A Delsarte–Yudin test of the cross-polytope in 12 dimensions as a ground state of −ln r on S¹¹

N = 24 classical particles lie on the unit sphere in ℝ¹², and r is the chord between two. The energy E sums −ln r over all 276 pairs, and E₀ is its minimum. The candidate is the vectors in ℝ¹² with 1 entry ±1 and any others 0, normalized.

Bounds are rounded outwards (lower ones down, upper ones up).

A vector that shares j nonzero positions with a given one, i of them with the opposite sign, can be chosen in C(1, j) C(j, i) C(11, 1 − j) 2^(1 − j) ways, and the inner product is j − 2i.

With t = x·y = 1 − r²/2, a pair has f(t) = −½ ln(2 − 2t). The zonal polynomials of S¹¹ are P₁ = t, P₂ = (12t² − 1)/11, P₃ = (14t³ − 3t)/11, P₄ = (224t⁴ − 84t² + 3)/143, … Decimals are calculated from unrounded values, and then rounded.
t | partners n | f | P₂ | P₃ | P₄
−1 | 1 | −0.69314718 | 1 | −1 | 1
0 | 22 | −0.34657359 | −1/11 | 0 | 3/143
So E/N = ½ Σ n f = −4.1588831. The candidate's structure factors S_k = 1 + Σ n P_k are S₁ = 0, S₂ = 0, S₃ = 0, S₄ = 32/13, so it's a 3-design. Any configuration's S_k are sums of squares, and for h = Σ c_k P_k,
2E/N = 24c₀ − h(1) + Σ n (f − h) + Σ_(k≥1) c_k S_k.
A bound needs h ≤ f and c₁, c₂, … ≥ 0.

Equality needs h to touch f at each of the candidate's values of t, tangentially except at −1. That takes degree 2, which the design's strength covers. The divided differences of f at −1, 0, 0 are
order 0: −0.69314718, −0.34657359, −0.34657359
order 1: 0.34657359, 0.5
order 2: 0.15342641
Newton's products expand as
t + 1 = 1 + P₁
(t + 1)t = 1/12 + P₁ + (11/12) P₂
So h = −0.33378806 + 0.5 P₁ + 0.14064088 P₂. The slack f − h = (t + 1)t² f⁽³⁾(ξ)/6 is nonnegative, like every derivative of f.

Hence E₀/N ≥ (24c₀ − h(1))/2 ≈ (24 × (−0.33378806) − 0.30685282)/2. Both slack sums vanish exactly on the candidate, so it is a ground state, and −4.158884 ≤ E₀/N ≤ −4.158883. Newton's products have no negative coefficient on P₁, P₂, …, so the proof works for every f with nonnegative derivatives: the candidate is universally optimal in Cohn and Kumar's sense.

Lower degrees give −4.231 (degree 1, contacts at −0.043).